Bounds from closed walks for the Hubbard model on a two-dimensional net with four-rings and four sites per cell at n = 1

Spin-½ electrons move on an infinite two-dimensional lattice with sites A, B, C and D in each cell. Each cell's bonds, with the far end's cell offset in brackets, are of three types:
  α: A–B, B–C, with t = 1
  β: A–D, C–D, with t = 1
  γ: D–D(1,0), D–D(1,1), with t = 1.5
Coordination numbers are 2 for A, B and C, and 6 for D.

  H = −Σ_bonds t T_ij + Σ_sites U d_i,

with T_ij = Σ_σ (c†_iσ c_jσ + h.c.), n_i = n_i↑ + n_i↓ and d_i = n_i↑ n_i↓. Here U = 4. There is n = 1 electron per site, and e is the ground-state energy per site. What do closed walks prove about e and ⟨d⟩?

Bounds are rounded outwards (lower ones down, upper ones up). Gaps come from the printed bounds, as does the percentage after “at least”, which is rounded down.

The Langer–Mattis bound. The lattice is bipartite, so averaging over particle–hole conjugation makes every ⟨n_iσ⟩ = ½. Then b_iσ = (2n_i,−σ − 1)c_iσ has {b, b†} = 1 and ⟨{c, b†}⟩ = 0, so c and b obey Pauli's principle as two orbitals would. Since d = (c†b + b†c)/4 + n_σ/2, H is quadratic in them apart from U/4 per site, and a level ε of the hopping matrix gives the block [[ε, 0.5], [0.5, 0]] for each spin. Filling the negative levels gives
  e ≥ 1 − avg √(ε² + 1),
where avg is the mean over that matrix's spectrum. The Fermi sea in a staggered magnetic field ±Δ has ⟨d_i⟩ = ¼ − m_i², m_i being its staggered shift of ⟨n_i↑⟩. With |U|m² ≥ 2Δm − Δ²/|U|,
  e ≤ 1 + Δ²/4 − avg √(ε² + Δ²).

At wave vector k the levels solve ε⁴ + (3 cos k₁ + 3 cos(k₁ + k₂))ε³ − 4ε² − (6 cos k₁ + 6 cos(k₁ + k₂))ε = 0. Let w count the walks of j steps to each site, weighted by the product of their t. Then Σw², averaged over the start, is M_2j = avg ε^2j.
  From A (and likewise C), by j:
    1: 1 on B, D. Σw² = 2.
    2: 2 on A, C; 1.5 on D(−1,−1), D(−1,0), D(1,0), D(1,1). Σw² = 17.
    3: 13 on D; 4.5 on D(−2,−1), D(0,−1), D(0,1), D(2,1); 4 on B; 2.25 on D(−2,−2), D(−2,0), D(2,0), D(2,2); 1.5 on A(−1,−1), C(−1,−1), A(−1,0), C(−1,0), A(1,0), C(1,0), A(1,1), C(1,1). Σw² = 304.25.
    4: 39.375 on 4 sites; 17 on A, C; 10.125 on 8 sites; 4.5 on 8 sites; 3.375 on 4 sites; 3 on 4 sites; 2.25 on 8 sites. Σw² = 7883.75.
  From B, by j:
    1: 1 on A, C. Σw² = 2.
    2: 2 on B, D. Σw² = 8.
    3: 4 on A, C; 3 on D(−1,−1), D(−1,0), D(1,0), D(1,1). Σw² = 68.
    4: 26 on D; 9 on D(−2,−1), D(0,−1), D(0,1), D(2,1); 8 on B; 4.5 on D(−2,−2), D(−2,0), D(2,0), D(2,2); 3 on A(−1,−1), C(−1,−1), A(−1,0), C(−1,0), A(1,0), C(1,0), A(1,1), C(1,1). Σw² = 1217.
    5: 78.75 on 4 sites; 34 on A, C; 20.25 on 8 sites; 9 on 8 sites; 6.75 on 4 sites; 6 on 4 sites; 4.5 on 8 sites. Σw² = 31535.
  From D, by j:
    1: 1.5 on D(−1,−1), D(−1,0), D(1,0), D(1,1); 1 on A, C. Σw² = 11.
    2: 11 on D; 4.5 on D(−2,−1), D(0,−1), D(0,1), D(2,1); 2.25 on D(−2,−2), D(−2,0), D(2,0), D(2,2); 2 on B; 1.5 on A(−1,−1), C(−1,−1), A(−1,0), C(−1,0), A(1,0), C(1,0), A(1,1), C(1,1). Σw² = 244.25.
    3: 36.375 on 4 sites; 13 on A, C; 10.125 on 8 sites; 4.5 on 8 sites; 3.375 on 4 sites; 3 on 4 sites; 2.25 on 8 sites. Σw² = 6734.75.
    4: 244.25 on D; 148.5 on 4 sites; 94.5 on 4 sites; 39.375 on 8 sites; 30.375 on 4 sites; 26 on B; 20.25 on 8 sites; 10.125 on 16 sites; 9 on 4 sites; 5.0625 on 4 sites; 4.5 on 4 sites; 3.375 on 8 sites. Σw² ≈ 205880.
Carried on to j = 6, this gives M_2 = (2 × 2 + 2 + 11)/4 = 4.25, M_4 = (2 × 17 + 8 + 244.25)/4 = 71.5625, M_6 = (2 × 304.25 + 68 + 6734.75)/4 = 1852.8125, M_8 ≈ 55715, M_10 ≈ 1794100 and M_12 ≈ 60161000. Numbers marked ≈ are rounded from exact fractions, which the later steps use.

In x = ε², the square root has negative even derivatives and positive odd ones. So Gauss's quadrature overestimates its mean, and Radau's, with an extra node at x = 0, underestimates it.
  One Gauss node, at M_2: e ≥ 1 − √(4.25 + 1) ≥ −1.2913.
  One Radau node, at M_4/M_2 = 1145/68 with weight M_2²/M_4 = 289/1145, and Δ = 1.7: 1 + 0.7225 − (856/1145) × 1.7 − (289/1145)√(1145/68 + 2.89) gives e ≤ −0.6694.
More nodes are zeros of the orthogonal polynomials P_(j+1) = εP_j − a_j P_(j−1), with a_j = 4.25, 214/17, 704835/58208, ≈8.8984, ≈10.141, ≈11.513. An equation with ≈ has rounded coefficients, and the nodes solve the exact one. Each sum is of weight × square root, and its bound is certified from unrounded values.
  Gauss, to M_6: 13696x² − 396460x + 704835 = 0 at 1.90291 and 27.04422; 0.90664 × 1.70379 + 0.09336 × 5.29568 ≈ 2.03913, so e ≥ −1.0392.
  Radau, to M_8, Δ = 1.5: x² − 37.846x + 201.3 ≈ 0 at 6.40178 and 31.44374; 0.55647 × 1.50000 + 0.38720 × 2.94139 + 0.05633 × 5.80463 ≈ 2.30059, so e ≤ −0.7380.
  Gauss, to M_10: x³ − 47.987x² + 494.86x − 521.91 ≈ 0 at 1.188162, 12.993918 and 33.804930; 0.810059 × 1.479244 + 0.150566 × 3.740845 + 0.039375 × 5.899570 ≈ 1.993815, so e ≥ −0.9939.
  Radau, to M_12, Δ = 1.5: x³ − 59.5x² + 930.58x − 2839.4 ≈ 0 at 4.01020, 19.88837 and 35.60154; 0.45418 × 1.50000 + 0.44297 × 2.50204 + 0.07560 × 4.70514 + 0.02725 × 6.15236 ≈ 2.31296, so e ≤ −0.7504.
Walks of 16 steps give −0.9764 ≤ e ≤ −0.7527, and of 24 steps give −0.9670 ≤ e ≤ −0.7535, and of 32 steps give −0.9658 ≤ e ≤ −0.7536, in <0.1 s. By Radau's rule the lower formula is at most −0.9653.

Anderson's bound instead spreads one cell of H − μN over equivalent terms of an operator h on the sites A00 B00 C00 D00 D10 D11, numbered from 1, and takes its lowest level over all particle numbers. Sites are named by position, so B10 is site B of cell (1,0). The best weights, at μ = 2, round to
  h = −2(T_12 + T_23)/2 − 2(T_14 + T_34)/2 − 3(T_45 + T_46)/2 + 8(d_1 + d_3)/2 + 4 d_2 + 4 d_4 − 4(n_1 + n_3)/2 − 2 n_2 − 2 n_4.
With 0, 1, 2, … electrons the lowest levels are about 0.00, −4.36, −8.12, −10.25, −11.86, −13.031, −13.031, −13.031, −11.86, −10.25, −8.12, −4.36, 0.00. The proved minimum gives e ≥ [−13.0314 + 2 × 4]/4 ≥ −1.2579.
Below, U varies, and the best bounds' gap is relative to |upper bound|.
U | Langer–Mattis | cluster | upper bound | gap
1 | −1.3225 | −1.7000 | −1.2413 | 6.5%
2 | −1.1762 | −1.5259 | −1.0460 | 12%
4 | −0.9658 | −1.2579 | −0.7536 | 28%
8 | −0.7041 | −0.9243 | −0.4630 | 52%
16 | −0.4470 | −0.5790 | −0.2541 | 76%
The cluster is better in no row. At large U the two formulas tend to −8.5/|U| and −4.25/|U|.

At U = 4, a Hartree–Fock state in a doubled cell (local spins up to 0.41, hardly any net spin) improves the upper bound to −0.7704, so at least 7% of the gap between the two 32-step bounds lies on the upper side. Thus −0.9658 ≤ e ≤ −0.7704. The lower bound comes from walks of 32 steps, by a separate certificate that is not shown. Since e is concave in U with slope ⟨d⟩, the chord to U = 16 gives ⟨d⟩ ≥ (−0.4470 + 0.7704)/12 ≥ 0.026, and that to U = 1 gives ⟨d⟩ ≤ (−0.7704 + 1.3225)/3 ≤ 0.185. Uncertified, the lower formula's slope is 0.087, and the best trial state has 0.112.